XY star of seven spins with a mode that stretches one bond

With Pauli matrices X, Y, Z, and no cut-off on the quanta, whose energy is the unit,
H = h + a†a + gV(a + a†), g = 0.5,
h = X₁ + X₂ + X₃ + X₄ + X₅ + X₆ + X₇ + 0.5(X₁X₂ + Y₁Y₂ + X₁X₃ + Y₁Y₃ + X₁X₄ + Y₁Y₄ + X₁X₅ + Y₁Y₅ + X₁X₆ + Y₁Y₆ + X₁X₇ + Y₁Y₇),
V = X₁X₆ + Y₁Y₆.
Enclose the lowest energy E.

Bounds are rounded outwards (lower ones down, upper ones up). Gaps come from the printed numbers.

h has the lowest level −8.3072. With |A|² = A†A, dropping |a + gV|² leaves h − 0.25V² ≥ −8.937, where
V² = 2 − 2Z₁Z₆.
The bound ignores the commutators
C = [h, V] = 2i(Y₁Z₆ + Z₁Y₆) + i(Z₁X₂Y₆ − Z₁Y₂X₆ + Z₁X₃Y₆ − Z₁Y₃X₆ + Z₁X₄Y₆ − Z₁Y₄X₆ + Z₁X₅Y₆ − Z₁Y₅X₆ − Z₁X₆Y₇ + Z₁Y₆X₇),
D = [V, C] = −4(X₁ + X₆) − 2(X₁X₂ + Y₁Y₂ + X₁X₃ + Y₁Y₃ + X₁X₄ + Y₁Y₄ + X₁X₅ + Y₁Y₅ + X₁X₇ + Y₁Y₇),
C†C = 18 + 4(X₂ + X₃ + X₄ + X₅ + X₇) + 8X₁X₆ + 2(X₂X₃ + Y₂Y₃ + X₂X₄ + Y₂Y₄ + X₂X₅ + Y₂Y₅ − Z₂Z₆ + X₂X₇ + Y₂Y₇ + X₃X₄ + Y₃Y₄ + X₃X₅ + Y₃Y₅ − Z₃Z₆ + X₃X₇ + Y₃Y₇ + X₄X₅ + Y₄Y₅ − Z₄Z₆ + X₄X₇ + Y₄Y₇ − Z₅Z₆ + X₅X₇ + Y₅Y₇ − Z₆Z₇) + 4(X₁X₂X₆ + X₁Y₂Y₆ + X₁X₃X₆ + X₁Y₃Y₆ + X₁X₄X₆ + X₁Y₄Y₆ + X₁X₅X₆ + X₁Y₅Y₆ + X₁X₆X₇ + X₁Y₆Y₇).

Eigenstates have ⟨[H, Va]⟩ = ⟨(C − V)a − gV²⟩ = 0. Adding cg times this and its adjoint turns the square into |a + g(1 − c)V − gcC|², and leaves h − g²[(1 + c²)V² − c(1 − c)D + c²C†C]. Its lowest level, a lower bound on E for any c, is at least −8.865 at c = 0.03, −8.828 at 0.05, −8.775 at 0.1, −8.778 at 0.15 and −8.838 at 0.2 (near the best of eleven values tried, 30 ms in all). For c = 0.1 the operator is
h − 0.2525V² + 0.0225D − 0.0025C†C = −0.55 + 0.91(X₁ + X₆) + 0.99(X₂ + X₃ + X₄ + X₅ + X₇) + 0.455(X₁X₂ + Y₁Y₂ + X₁X₃ + Y₁Y₃ + X₁X₄ + Y₁Y₄ + X₁X₅ + Y₁Y₅ + X₁X₇ + Y₁Y₇) + 0.48X₁X₆ + 0.5Y₁Y₆ + 0.505Z₁Z₆ − 0.005(X₂X₃ + Y₂Y₃ + X₂X₄ + Y₂Y₄ + X₂X₅ + Y₂Y₅ − Z₂Z₆ + X₂X₇ + Y₂Y₇ + X₃X₄ + Y₃Y₄ + X₃X₅ + Y₃Y₅ − Z₃Z₆ + X₃X₇ + Y₃Y₇ + X₄X₅ + Y₄Y₅ − Z₄Z₆ + X₄X₇ + Y₄Y₇ − Z₅Z₆ + X₅X₇ + Y₅Y₇ − Z₆Z₇) − 0.01(X₁X₂X₆ + X₁Y₂Y₆ + X₁X₃X₆ + X₁Y₃Y₆ + X₁X₄X₆ + X₁Y₄Y₆ + X₁X₅X₆ + X₁Y₅Y₆ + X₁X₆X₇ + X₁Y₆Y₇).

The adiabatic bound works with the coordinate q = (a + a†)/2 instead. The zero-point energy of an oscillator of frequency κ gives a†a ≥ (1 − κ²)q² − (1 − κ)/2, and what is left can be minimized at each q. The lowest level of h + qV is concave in q, so it lies above its chords, and its slope is at most 2 in size. At q = −1.2, −1, …, 1.2 it is at least −7.38, −7.467, −7.586, −7.732, −7.903, −8.095, −8.308, −8.538, −8.785, −9.047, −9.323, −9.611, −9.91. With κ = 0.35 the worst piece is −8.171 − 1.44q + 0.8775q² − 0.325, at q ≈ 0.821, so E ≥ −9.087. A finer and wider grid gives −9.086 at κ = 0.35, and a coherent state at q = 0.7 gives E ≤ −8.692.

Ritz gives −8.601 with 1 quantum, −8.695 with 2, −8.7282 with 4 and −8.7295704 with 8. From below, E ≥ x if every 128×128 pivot Fₙ = h + n − x − (n + 1)g²VFₙ₊₁⁻¹V is positive, where a completed square shows Fₙ ≥ n/2 for large n. With that and Ritz at 17 quanta, E is in [−8.7295707, −8.7295706] (0.2 s). Relative to the shift from h's level (≈ 0.422) the gaps are 49% (square), 11% (commutator) and 84% (adiabatic).

uncertified means | h | V² | D | C†C
lowest level at c = 0 | −8.27 | 2.68 | 10.93 | 29.78
at c = 0.1 | −8.25 | 2.74 | 10.71 | 29.97
Ritz state, with ⟨a†a⟩ ≈ 0.46 | −8.20 | 2.77 | 10.44 | 30.49

As g varies, with the lower bounds on the left:
g | square | commutator (c) | adiabatic (κ) | E | coherent state
0.125 | −8.345 | −8.333 (0.15) | −8.456 (0.85) | [−8.330, −8.329] | −8.326
0.25 | −8.457 | −8.413 (0.15) | −8.626 (0.7) | [−8.400, −8.399] | −8.388
0.375 | −8.652 | −8.556 (0.15) | −8.831 (0.55) | [−8.528, −8.527] | −8.503
0.5 | −8.937 | −8.775 (0.1) | −9.086 (0.35) | [−8.730, −8.729] | −8.692
0.75 | −9.828 | −9.528 (0.1) | −9.882 (0.15) | [−9.467, −9.466] | −9.420
1 | −11.222 | −10.881 (0.1) | −11.264 (0.05) | [−10.811, −10.810] | −10.778